The magnetization curve of the spin-½ XXZ bond-alternating chain

Each cell n ∈ ℤ has spins aₙ and bₙ of length ½ (ħ = 1), and

H = H₀ − h Sᶻ_total, with H₀ = Σₙ [aˣₙbˣₙ + aʸₙbʸₙ + 0.5 (aᶻₙbᶻₙ + bˣₙaˣₙ₊₁ + bʸₙaʸₙ₊₁) + 0.25 bᶻₙaᶻₙ₊₁].

Bound M, the ground state's Sᶻ per cell, for h ≥ 0.

Bounds on energies, M and h are rounded outwards (lower ones down, upper ones up). Widths come from the printed bounds.

Let e(h) be the ground-state energy per cell. At h = 0.4, the translates of

K = 0.3 (aˣ₁bˣ₁ + aʸ₁bʸ₁) + 0.7 (aˣ₂bˣ₂ + aʸ₂bʸ₂) + 0.3 aᶻ₁bᶻ₁ + 0.2 aᶻ₂bᶻ₂ + 0.4 (bˣ₁aˣ₂ + bʸ₁aʸ₂) + 0.1 (bˣ₂aˣ₃ + bʸ₂aʸ₃) + 0.1 bᶻ₁aᶻ₂ + 0.15 bᶻ₂aᶻ₃ − 0.2 aᶻ₁ − 0.2 aᶻ₂ − 0.2 bᶻ₁ − 0.2 bᶻ₂

add up to H. The lowest sectors of K begin at −0.659 for total Sᶻ = −½ (10 states), −0.6714 for ½ (10), −0.593 for 3/2 (5) and −0.2125 for 5/2 (1). So e(0.4) ≥ −0.672.

Below, L ≤ e comes in the same way from clusters of up to nine spins, with the best added operator that cancels between translates. These are separate certificates, which are not printed, and L(0.4) = −0.65079 improves on the bound from K. A matrix-product state with ⟨H₀⟩ ≤ ε and magnetization m (both rounded safely) gives e ≤ U = ε − hm, rounded up. Reversing all spins shows that M ≥ 0 for h > 0. A ground state at h is a trial state at h′, so (h′ − h)M ≤ U(h) − L(h′), and the best h′ on each side gives the last column. A cluster certificate proves M = 1 for h > 1.126.

h | ε | m | U | L | proved M
0 | −0.65047 | 0 | −0.65047 | −0.65079 | within ±0.00080
0.1 | −0.65047 | 0 | −0.65047 | −0.65079 | 0 to 0.0011
0.2 | −0.65047 | 0 | −0.65047 | −0.65079 | 0 to 0.0016
0.3 | −0.65047 | 0 | −0.65047 | −0.65079 | 0 to 0.0032
0.4 | −0.65047 | 0 | −0.65047 | −0.65079 | 0 to 0.085
0.5 | −0.5878 | 0.1334 | −0.6545 | −0.6589 | 0.03 to 0.25
0.6 | −0.5287 | 0.2416 | −0.6736 | −0.6792 | 0.14 to 0.36
0.7 | −0.4716 | 0.3296 | −0.7023 | −0.7087 | 0.23 to 0.44
0.8 | −0.4056 | 0.4175 | −0.7396 | −0.7459 | 0.30 to 0.52
0.9 | −0.3229 | 0.5146 | −0.786 | −0.7915 | 0.40 to 0.62
1 | −0.2087 | 0.6345 | −0.8432 | −0.8476 | 0.51 to 0.75
1.1 | −0.001 | 0.8311 | −0.9152 | −0.9181 | 0.67 to 0.98
1.2 | 0.1875 | 1 | −1.0125 | −1.0125 | 1

The trial energy −0.65047 exceeds L(0.4) by at most 0.00032, so M ≤ 0.00032/(0.4 − h) below 0.4. For 0 < h ≤ 0.3, this keeps M within 0 to 0.0032. The trial state at h = 0 has, averaged over n, ⟨aˣₙbˣₙ + aʸₙbʸₙ⟩ = −0.479, ⟨aᶻₙbᶻₙ⟩ = −0.233, ⟨bˣₙaˣₙ₊₁ + bʸₙaʸₙ₊₁⟩ = −0.096 and ⟨bᶻₙaᶻₙ₊₁⟩ = −0.026.

At h = 0.2, the rows 0 and 0.4 give (−0.65079 + 0.65047)/0.2 ≤ M ≤ (−0.65047 + 0.65079)/0.2. That interval depends on the cluster (a run of sites in the order a₁, b₁, a₂, …) as follows. The row a₁…a₃ beats the −0.672 of K on the same cluster, because K has only simple weights and no other added operator.

best of up to three clusters of each length, by the sum of both L | L(0) | L(0.4) | M(0.2) | width, as a part of saturation | time
a₁b₁a₂ | −0.679 | −0.725 | 0 to 0.38 | 38% | 0.04 s
a₁…b₂ | −0.679 | −0.679 | 0 to 0.15 | 15% | 0.05 s
a₁…a₃ | −0.6557 | −0.6558 | 0 to 0.027 | 2.7% | 0.08 s
a₁…b₃ | −0.6557 | −0.6557 | 0 to 0.027 | 2.7% | 0.1 s
a₁…a₄ | −0.6517 | −0.6517 | 0 to 0.0062 | 0.62% | 0.1 s
a₁…b₄ | −0.6517 | −0.6517 | 0 to 0.0062 | 0.62% | 0.4 s
first table (up to 9 spins) | −0.65079 | −0.65079 | 0 to 0.0016 | 0.16% | 4 s

The rounded table can't prove an exactly flat plateau, but it limits how wide one can be. A state of magnetization M has ⟨H₀⟩ ≥ L + hM for every row of the first table. To be a ground state it must lie at or below every trial energy, which is possible only between the fields listed here for chosen values of M.

M | ⟨H₀⟩ ≥ | lowest h | highest h
0 | −0.65079 | 0 | (−0.5878 + 0.65079)/0.1334 ≤ 0.48
1/2 | −0.3415 | (−0.3415 + 0.4056)/(0.5 − 0.4175) ≥ 0.77 | (−0.2087 + 0.3415)/(0.6345 − 0.5) ≤ 0.99